Limits on short-range order in an alloy on the square bilayer

The infinite square bilayer consists of the integer points (x, y, z) with z = 0 or 1, with metric R² = x² + y² + z². A fraction θ of the sites hold solute atoms (n = 1), and the rest host atoms (n = 0). Each symmetry class of pairs has a mean P = ⟨nᵢnⱼ⟩ and a Warren–Cowley parameter α = (P − θ²)/(θ − θ²).

class | R² | example | pairs per site
1 | 1 | (0,0,0) to (1,0,0), Δz = 0 | 2
1′ | 1 | (0,0,0) to (0,0,1), Δz = ±1 | 1/2
2′ | 2 | (0,0,0) to (1,1,0), Δz = 0 | 2
3 | 3 | (0,0,0) to (1,1,1) | 2

Bound α₃ from both sides, over all arrangements with (θ, α₁, α₁′, α₂′) = (1/6, 0.8, 0.2, 0.8), (1/4, 0.2, 0, 0.15), (1/2, 0.2, 0.15, −0.6), (1/2, 0.2, 0.8, −0.3) or (1/6, 0.25, 0.6, −0.2).

An inequality that holds in every state of a small cluster can be averaged over all the cluster's symmetry images. That makes it a linear constraint on the moments (θ, P₁, P₁′, P₂′, P₃) in any configuration, periodic or not. Below, a, b, c, … are the values on a cluster's sites, in order, and brackets give the classes of their pairs. Coexisting domains of periodic structures attain any weighted mean of their moments.

For (1/6, 0.8, 0.2, 0.8), P = (1 + 5α)/36.
Trivially P₁ ≥ 0, so α₁ ≥ −1/5. Let I be the pure host, with moments (0, 0, 0, 0, 0). Let II be solute atoms only at (0,0,0), (0,0,1), with periods (2,0,0), (0,2,0) (8-site cell), with moments (1/4, 0, 1/4, 0, 0). The mixture (1/3) I + (2/3) II attains it.
On the pair a (0,0,0), b (1,0,0) [in class 1], L₁ = ⟨b(1−a)⟩ = θ − P₁ ≥ 0.
P₁ = θ − L₁ ≤ 1/6, so α₁ ≤ 1. Let III be the pure solute, with moments (1, 1, 1, 1, 1). The mixture (5/6) I + (1/6) III attains it.

Now fix α₁ = 0.8, so that P₁ = 5/36.
Trivially P₁′ ≥ 0, so α₁′ ≥ −1/5. Let IV be solute atoms only at (0,0,0), (1,1,1), with periods (2,0,0), (0,2,0) (8-site cell), with moments (1/4, 0, 0, 0, 1/4). Let V be solute atoms only where z ≡ 0 mod 2 (2-site cell), with moments (1/2, 1/2, 0, 1/2, 0). The mixture (11/18) I + (1/9) IV + (5/18) V attains it.
On (0,0,0), (0,0,1) [in class 1′], L₂ = ⟨b(1−a)⟩ = θ − P₁′ ≥ 0.
P₁′ = θ − L₂ ≤ 1/6, so α₁′ ≤ 1. Let VI be solute atoms only where x + y ≡ 0 mod 2 (4-site cell), with moments (1/2, 0, 1/2, 1/2, 1/2). The mixture (29/36) I + (1/18) VI + (5/36) III attains it.

Now fix α₁′ = 0.2, so that P₁ = 5/36 and P₁′ = 1/18.
On the right triangle a (0,0,0), b (1,0,0), c (0,1,0) [ab, ac in class 1; bc in 2′], the integer N = b+c−a has ⟨N⟩ = θ and ⟨N²⟩ = 3θ − 4P₁ + 2P₂′, so N(N−1) ≥ 0 gives L₃ = θ − 2P₁ + P₂′ ≥ 0.
P₂′ = 2P₁ + L₃ − θ ≥ 1/9, so α₂′ ≥ 3/5. Let VII be solute atoms only where y + z ≡ 0 mod 2 (4-site cell), with moments (1/2, 1/4, 0, 0, 1/2). The mixture (13/18) I + (1/9) VII + (1/9) V + (1/18) III attains it.
On (0,0,0), (1,1,0) [in class 2′], L₄ = ⟨a(1−b)⟩ = θ − P₂′ ≥ 0.
P₂′ = θ − L₄ ≤ 1/6, so α₂′ ≤ 1. Let VIII be solute atoms only where x + y + z ≡ 0 mod 2 (4-site cell), with moments (1/2, 0, 0, 1/2, 0). The mixture (13/18) I + (1/18) VIII + (1/6) V + (1/18) III attains it.

Now fix α₂′ = 0.8, so that P₁ = 5/36, P₁′ = 1/18 and P₂′ = 5/36.
On (0,0,0), (1,1,0), (0,0,1) [ac in 1′; ab in 2′; bc in 3], (b+c−a)(b+c−a−1) ≥ 0 gives L₅ = θ − P₁′ − P₂′ + P₃ ≥ 0.
P₃ = P₁′ + P₂′ + L₅ − θ ≥ 1/36, so α₃ ≥ 0. Let IX be solute atoms only where y ≡ 0 mod 2 (4-site cell), with moments (1/2, 1/4, 1/2, 0, 0). The mixture (25/36) I + (1/36) VIII + (1/18) IX + (7/36) V + (1/36) III attains it.
On the sites of L₅, (a−b+c)(a−b+c−1) ≥ 0 gives L₆ = θ + P₁′ − P₂′ − P₃ ≥ 0.
P₃ = θ + P₁′ − P₂′ − L₆ ≤ 1/12, so α₃ ≤ 2/5. The mixture (13/18) I + (1/36) VIII + (1/18) VII + (5/36) V + (1/18) III attains it. These bounds on α₃ span 33% of a lone pair's range, −1/5 to 1.

For (1/4, 0.2, 0, 0.15), P = (1 + 3α)/16, so P₁ = 1/10, P₁′ = 1/16 and P₂′ = 29/320.
Trivially P₃ ≥ 0, so α₃ ≥ −1/3. Let X be solute atoms only at (0,0,0), (0,1,1), with periods (2,0,0), (0,2,0) (8-site cell), with moments (1/4, 0, 0, 0, 0). The mixture (49/160) I + (31/80) X + (7/160) VIII + (1/8) IX + (11/80) V attains it.
P₃ = θ + P₁′ − P₂′ − L₆ ≤ 71/320, so α₃ ≤ 17/20. The mixture (1/2) I + (1/64) VIII + (1/8) VI + (51/160) VII + (13/320) V attains it. These bounds on α₃ span 89% of a lone pair's range, −1/3 to 1.

For (1/2, 0.2, 0.15, −0.6), P = (1 + α)/4, so P₁ = 3/10, P₁′ = 23/80 and P₂′ = 1/10.
On the sites of L₅, (a+b+c−1)(a+b+c−2) ≥ 0 gives L₇ = 1 − 3θ + P₁′ + P₂′ + P₃ ≥ 0.
P₃ = 3θ + L₇ − 1 − P₁′ − P₂′ ≥ 9/80, so α₃ ≥ −11/20. The mixture (9/40) VII + (23/40) IX + (1/5) V attains it.
On the sites of L₅, (a+b−c)(a+b−c−1) ≥ 0 gives L₈ = θ − P₁′ + P₂′ − P₃ ≥ 0.
P₃ = θ − P₁′ + P₂′ − L₈ ≤ 5/16, so α₃ ≤ 1/4. The mixture (1/10) I + (17/40) VII + (3/8) IX + (1/10) III attains it. These bounds on α₃ span 40% of a lone pair's range, −1 to 1.

For (1/2, 0.2, 0.8, −0.3), P = (1 + α)/4, so P₁ = 3/10, P₁′ = 9/20 and P₂′ = 7/40.
P₃ = P₁′ + P₂′ + L₅ − θ ≥ 1/8, so α₃ ≥ −1/2. The mixture (1/8) I + (3/40) VIII + (13/20) IX + (1/40) V + (1/8) III attains it.
P₃ = θ − P₁′ + P₂′ − L₈ ≤ 9/40, so α₃ ≤ −1/10. The mixture (1/40) I + (3/10) II + (1/10) VII + (2/5) IX + (7/40) III attains it. These bounds on α₃ span 20% of a lone pair's range, −1 to 1. They rule out α₃ = 0.

For (1/6, 0.25, 0.6, −0.2), P = (1 + 5α)/36, so P₁ = 1/16, P₁′ = 1/9 and P₂′ = 0.
Trivially P₃ ≥ 0, so α₃ ≥ −1/5. Let XI be solute atoms only at (0,0,1), with periods (1,0,0), (0,2,0) (4-site cell), with moments (1/4, 1/8, 0, 0, 0). The mixture (5/9) I + (1/6) X + (1/18) XI + (2/9) IX attains it.
P₃ = θ − P₁′ + P₂′ − L₈ ≤ 1/18, so α₃ ≤ 1/5. The mixture (7/12) I + (1/6) II + (1/9) VII + (5/36) IX attains it. These bounds on α₃ span 33% of a lone pair's range, −1/5 to 1.

The searches whose results were kept took under 0.01 s, with candidate clusters and inequalities already listed.